Bounds on the strength of the ¹Ag → ¹Bu line of chrysene

Chrysene, C₁₈H₁₂, has the SMILES c1ccc2c(c1)ccc1c3ccccc3ccc21, whose order numbers its heavy atoms. It is held planar, with these (y, z) in Å and their images under (y, z) → (−y, −z): C1 (−0.07, 4.67), C2 (1.24, 4.16), C3 (1.46, 2.79), C4 (0.38, 1.87), C5 (−0.95, 2.40), C6 (−1.14, 3.81), C7 (−2.05, 1.51), C8 (−1.87, 0.15), C9 (−0.56, −0.43). Hydrogens lie on the outer bisectors, with C–H = 1.09 Å. Ĥ is the Coulomb Hamiltonian of 6 of its 18 valence π electrons (114 electrons in all are frozen) in 10 orbitals: π₇² π₈² π₉² of Hartree–Fock (RHF) in 6-31G, and the lowest 7 of the 9 virtual π combinations closest to the STO-3G space. Its rounded integrals define a finite-basis problem, not the continuum one. Energies are in mEh, with totals counted from E(RHF) = −688.416 Eh. The Fock levels are π₇ −318 (12% each on C14 and C6), π₈ −290 (11% each on C10 and C4), π₉ −267 (14% each on C16 and C7), π₁₀ 143 (14% each on C16 and C7), π₁₁ 171 (12% each on C10 and C4), π₁₂ 206, π₁₃ 258, π₁₄ 279 (11% each on C11 and C3), π₁₅ 347 (16% each on C16 and C7) and π₁₆ 382 (12% each on C1 and C13). Percentages are uncertified weights of orbitals on atoms and, below, of vectors in excitations i → a of the RHF determinant (only the largest are listed). The active orbitals are then relaxed to minimize the mean energy of the two states below (CASSCF), and keep their names.

ψ₀ is the lowest of 2500 ¹Ag states and ψ₁ the lowest of 2450 ¹Bu states (in C₂h), ω above it. Bound T = |⟨ψ₁|Σy|ψ₀⟩|, with the sum over electrons, in bohr, and this component's oscillator strength f = ⅔ωT² (ω in Eh), given sharp floors under the next level of each symmetry. The trial pairs φ₀, φ₁ start from the determinant with RHF's occupations and its best combination of single excitations (rank 0/1), and are improved by the Ritz method in their Krylov spaces. Bounds are rounded outwards. Widths are taken from the printed bounds; other table entries, intermediate steps and diagnostics use unrounded values.

As an exception, the bounds on f come from the printed ones on T and ω. The sines s₀ and s₁ and the margin e are rounded up.

ψ₁ is 48% π₉ → π₁₁ and 40% π₈ → π₁₀. The second levels, rounded down and proved by untimed Cholesky factorizations, are β = 192 for ¹Ag (27% π₇ → π₁₀) and 163 for ¹Bu (75% π₉ → π₁₀). Filling the highest eigenvalues of y in these orbitals, 3.3, 2.12 and 1.89, with 6 electrons gives ‖Σy‖ ≤ 14.7.

A trial state with mean energy E and spread σ is within an angle tan θ ≤ σ/(β − E) of its target; call the resulting sines s₀ and s₁. Let t = |⟨φ₁|Σy|φ₀⟩|, and let Δ_j = √(‖Σy φ_j‖² − t²) be the size of whatever else the operator makes of φ_j. Splitting each ψ along and across its φ, Cauchy–Schwarz puts T within e = s₁Δ₀ + s₀Δ₁ + s₀s₁‖Σy‖ of t cos θ₀ cos θ₁.

At Krylov 12, tan θ₀ ≤ 0.1762/(192 + 39.6234) and tan θ₁ ≤ 1.201/(163 − 146.9410), so s₀ = 0.000761 and s₁ = 0.0747. There t = 0.3310, Δ₀ = 3.31 (21% π₇ → π₁₃ and 19% π₈ → π₁₀) and Δ₁ = 3.10 (17% π₇ π₉ → π₁₁ π₁₃ and 12% π₈ → π₁₅). So e = 0.0747×3.31 + 0.000761×3.10 + 0.000761×0.0747×14.7 ≈ 0.250, and T lies between 0.9972×0.3310 − e and 0.3310 + e, in [0.08, 0.59]. Temple's corrections σ²/(β − E) are 0.000134 and 0.0899, which put ω in [186.474, 186.565] about E₁ − E₀ = 186.5644.
trial pair | dimensions | ms | t | Δ₀ | Δ₁ | s₀ | s₁ | T | ω | f
rank 0/1 | 1/11 | 0.4 | 0.4192 | 3.86 | 3.58 | no bound, as E > β | – | – | – | –
Krylov 2 | 2/2 | 18 | 0.4010 | 3.42 | 3.18 | 0.255 | 0.993 | [0, 8.4] | [−337, 206] | ≤ 9.7
Krylov 4 | 4/4 | 34 | 0.3788 | 3.30 | 3.10 | 0.0644 | 0.833 | [0, 4.2] | [153, 189] | [0, 2.3]
Krylov 6 | 6/6 | 50 | 0.3542 | 3.30 | 3.10 | 0.0201 | 0.552 | [0, 2.5] | [179.7, 186.9] | [0, 0.78]
Krylov 8 | 8/8 | 66 | 0.3391 | 3.30 | 3.10 | 0.00610 | 0.274 | [0, 1.3] | [185.2, 186.7] | [0, 0.22]
Krylov 12 | 12/12 | 92 | 0.3310 | 3.31 | 3.10 | 0.000761 | 0.0747 | [0.08, 0.59] | [186.474, 186.565] | [0, 0.044]
Krylov 16 | 16/16 | 120 | 0.3422 | 3.30 | 3.10 | 4.93×10⁻⁵ | 0.0668 | [0.12, 0.57] | [186.484, 186.557] | [0.001, 0.041]
Krylov 24 | 24/24 | 170 | 0.3543 | 3.30 | 3.10 | 5.07×10⁻⁷ | 0.0210 | [0.28, 0.43] | [186.542, 186.550] | [0.009, 0.023]

At Krylov 16, 99.9% of e comes from the upper state's angle alone; the upper state is 16 below its β, and the lower one 232. At Krylov 24, where one trial state is all but exact, T's interval, of first order in the errors, is 42% of its middle wide, while ω's, of second order, is 0.0043%. This space has no diffuse or outer correlating orbitals, so the real line can lie far from the model's. The starting pair gives f = 0.0226, inside the enclosure.